A ring of 20 squares around 1/10 of a flux quantum

A · · · · ·
B C D · · ·
E F G H I ·
J ○ ○ ○ K ·
L ○ ○ M N O
P Q R S T ·

A flux f = 1/10 threads the hole ○, and the lettered unit squares are field-free, with Neumann walls. Bound the lowest eigenvalue λ₁ of the continuum magnetic Laplacian.

Bounds, including those on the difference between two levels, are rounded outwards (lower ones down, upper ones up). Gaps and that difference come from the printed bounds.

For an upper bound, let ψ have constant modulus, and let its phase change only across the strips from the hole to the outside: H, J, K, L, Q and R of length 1; CF, DG and MS of length 2; MNO of length 3. They cross at right angles in M, and add like resistors, to Σ1/length = 47/6, so λ₁ ≤ (π/5)²/(20×47/6) ≤ 0.00252.

From below, split ψ into its means on the squares and a remainder, which costs at least π². That gives 1/λ₁ ≤ 1/a + 1/π², where a is the lowest level of the squares' graph Laplacian, with the phase π/5 on PQ. Less 0.00159, that matrix has these Gaussian pivots:

square | neighbours | diagonal | pivot
A | B | 0.99841 | 0.998
B | A C E | 2.99841 | 1.997
C | B D F | 2.99841 | 2.498
D | C G | 1.99841 | 1.598
E | B F J | 2.99841 | 2.372
F | C E G | 2.99841 | 1.838
G | D F H | 2.99841 | 1.423
H | G I | 1.99841 | 1.296
I | H K | 1.99841 | 1.227
J | E L | 1.99841 | 1.180
K | I N | 1.99841 | 1.152
L | J P | 1.99841 | 1.128
M | N S | 1.99841 | 1.998
N | K M O T | 3.99841 | 2.613
O | N | 0.99841 | 0.616
P | L Q | 1.99841 | 1.103
Q | P R | 1.99841 | 1.092
R | Q S | 1.99841 | 1.082
S | M R T | 2.99841 | 1.367
T | N S | 1.99841 | 0.00016

All 20 are positive, so a > 0.00159 and λ₁ ≥ 0.00158. On Crouzeix–Raviart triangles of diameter h:

h | edges | Liu's bound | linear Ritz | gap/Ritz | time
1 | 137 | 0.00173 | 0.00210 | 18% | 20 ms
1/2 | 514 | 0.00182 | 0.00197 | 7.6% | 40 ms
1/4 | 1988 | 0.001862 | 0.001920 | 3.0% | 80 ms
1/8 | 7816 | 0.001878 | 0.001902 | 1.3% | 0.4 s

Given Liu's bound on a higher level, Lehmann–Goerisch with quartic elements encloses two.

f | graph bound | given | λ₁ | λ₂ | strips' bound
1/10 | 0.00158 | λ₃ ≥ 0.273 | 0.001889 to 0.001890 | 0.1255 to 0.1256 | 3π²/11750 ≤ 0.00252
1/5 | 0.00634 | λ₃ ≥ 0.294 | 0.007518 to 0.007520 | 0.1081 to 0.1082 | 6π²/5875 ≤ 0.0101
3/10 | 0.0140 | λ₃ ≥ 0.318 | 0.01673 to 0.01674 | 0.08732 to 0.08733 | 27π²/11750 ≤ 0.0227
2/5 | 0.0245 | λ₃ ≥ 0.338 | 0.02906 to 0.02907 | 0.06706 to 0.06707 | 24π²/5875 ≤ 0.0404
9/20 | 0.0302 | λ₃ ≥ 0.343 | 0.03568 to 0.03569 | 0.05836 to 0.05837 | 243π²/47000 ≤ 0.0511
1/2 | 0.0337 | λ₃ ≥ 0.346 | 0.03958 to 0.03959 | 0.05376 to 0.05377 | 3π²/470 ≤ 0.0630

At f = 1/2 they avoid crossing by 0.0141 to 0.0142, and the lower quartic state has these probabilities, in percent and uncertified:

9.0   ·   ·   ·   ·   ·
8.3 8.5 8.6   ·   ·   ·
6.9 7.8 8.2 7.6 6.7   ·
4.2   ○   ○   ○ 5.3   ·
1.8   ○   ○ 2.9 3.8 4.2
0.5 0.1 0.6 2.0 3.0   ·